How low can the lattice energy of rigid-ion Th₂P₂O be, over all crystal structures?

Ions are modelled as classical hard spheres with central point charges: Th⁴⁺ of radius 1.05 Å, P³⁻ of radius 2.1 Å and O²⁻ of radius 1.4 Å. Two ions that don't overlap have the energy Z_i Z_j/r, with r in Å, so the unit is e²/(4πε₀ Å), about 14.4 eV. The radii only define a model, which needn't reproduce a real compound. Bound E₀, the infimum of the Ewald energy per formula unit over all periodic arrangements with the composition Th₂P₂O, at any density and with any cell.

Bounds are rounded outwards (lower ones down, upper ones up). Gaps come from the printed bounds.

Onsager spreads each charge over its ion's surface. By Newton's theorem no pair energy changes, and the total with the self-energies Z²/(2R) is a nonnegative field energy. So E₀ ≥ −(32/1.05 + 18/2.1 + 4/1.4)/2 ≈ −(30.4762 + 8.5714 + 2.8571)/2 ≥ −20.96. Shells of like sign may overlap, since that only lowers their repulsion. So the cations' shells can grow by δ if the anions' shrink by δ. The best δ solves 32/(1.05 + δ)² = 18/(2.1 − δ)² + 4/(1.4 − δ)², and δ = 0.54 gives E₀ ≥ −(32/1.59 + 18/1.56 + 4/0.86)/2 ≈ −(20.1258 + 11.5385 + 4.6512)/2 ≥ −18.16.

The contact distances are Th–Th 2.1, Th–P 3.15, Th–O 2.45, P–P 4.2, P–O 3.5, O–O 2.8, and the radius ratios are 0.50 and 0.75. Each structure type (or its antitype) below has its free parameters tuned within a range and is shrunk until ions touch. Only the nearest shells are listed.
type | P around Th | O around Th | touching, to 0.5% | volume (Å³) | E, at most
La₂O₂S (c/a = 1.52) | 4 at 3.15, 1 at 5.08 | 3 at 3.92, 6 at 6.65–6.69 | Th–P, P–P | 210 | −13.75
The first is P-3m1 with a = 5.422 and c/a = 1.519, Th at (1/3, 2/3, 0.287), P at (1/3, 2/3, 0.67), O at (0, 0, 0).
The La₂O₂S type lies 4.41 above the better smearing bound. No shells overlap in it, so all of that is field energy.

More generally, replace each pair energy by a smooth h_ij(r) that is no larger beyond contact. If the matrix of Fourier transforms ĥ_ij(k) is positive semidefinite, the sum of h over all pairs and self-pairs is a sum of squares over k, so E₀ ≥ −[2h_ThTh(0) + 2h_PP(0) + h_OO(0)]/2. A semidefinite program takes h_ij as a Gaussian-smoothed pair energy plus a polynomial in r² times a Gaussian, and interval arithmetic verifies it. Its dual is the relaxed optimum, a set of neighbour shells (uncertified, and counted only above 0.02 neighbours) that no crystal need have. Gaps are relative to the best lattice energy found.
method | P touching Th | O touching Th | h_ThTh(0), h_PP(0), h_OO(0) | lower bound | gap | seconds (per Gaussian width)
ionic radii | – | – | 15.238, 4.286, 2.857 | −20.96 | 52% | –
shifted radii | – | – | 10.063, 5.769, 4.651 | −18.16 | 32% | –
degree 3 | 6.26 | 3.3 | 8.506, 5.637, 4.882 | −16.59 | 21% | 1.3
degree 7 | 5.42 | 2.6 | 7.965, 5.735, 4.687 | −16.05 | 17% | 1.9
degree 15 | 5.25 | 2.55 | 7.922, 5.715, 4.678 | −15.98 | 16% | 3.6
degree 23 | 5.25 | 2.55 | 7.919, 5.716, 4.678 | −15.98 | 16% | 6.3
So −15.98 ≤ E₀ ≤ −13.75.

nearest shells | relaxed optimum | La₂O₂S type
Th around Th | 12.2 at 4.30, 16 at 6.70 | 3 at 4.70, 6 at 5.42
P around Th | 5.25 at 3.15, 5.43 at 5.15 | 4 at 3.15, 1 at 5.08
O around Th | 2.55 at 2.45, 3.92 at 4.35 | 3 at 3.92, 6 at 6.65–6.69
P around P | 4.87 at 4.20, 14 at 6.09 | 3 at 4.20, 6 at 5.42
O around P | 5.4 at 3.50, 3.53 at 5.33 | 3 at 4.15, 3 at 6.34
O around O | 2.52 at 2.80, 7.31 at 4.57 | 6 at 5.42, 2 at 8.24
Without the hard cores between like charges, the bound falls to −16.32, and the optimum has P–O pairs at 3.17 and O–O pairs at 2.18.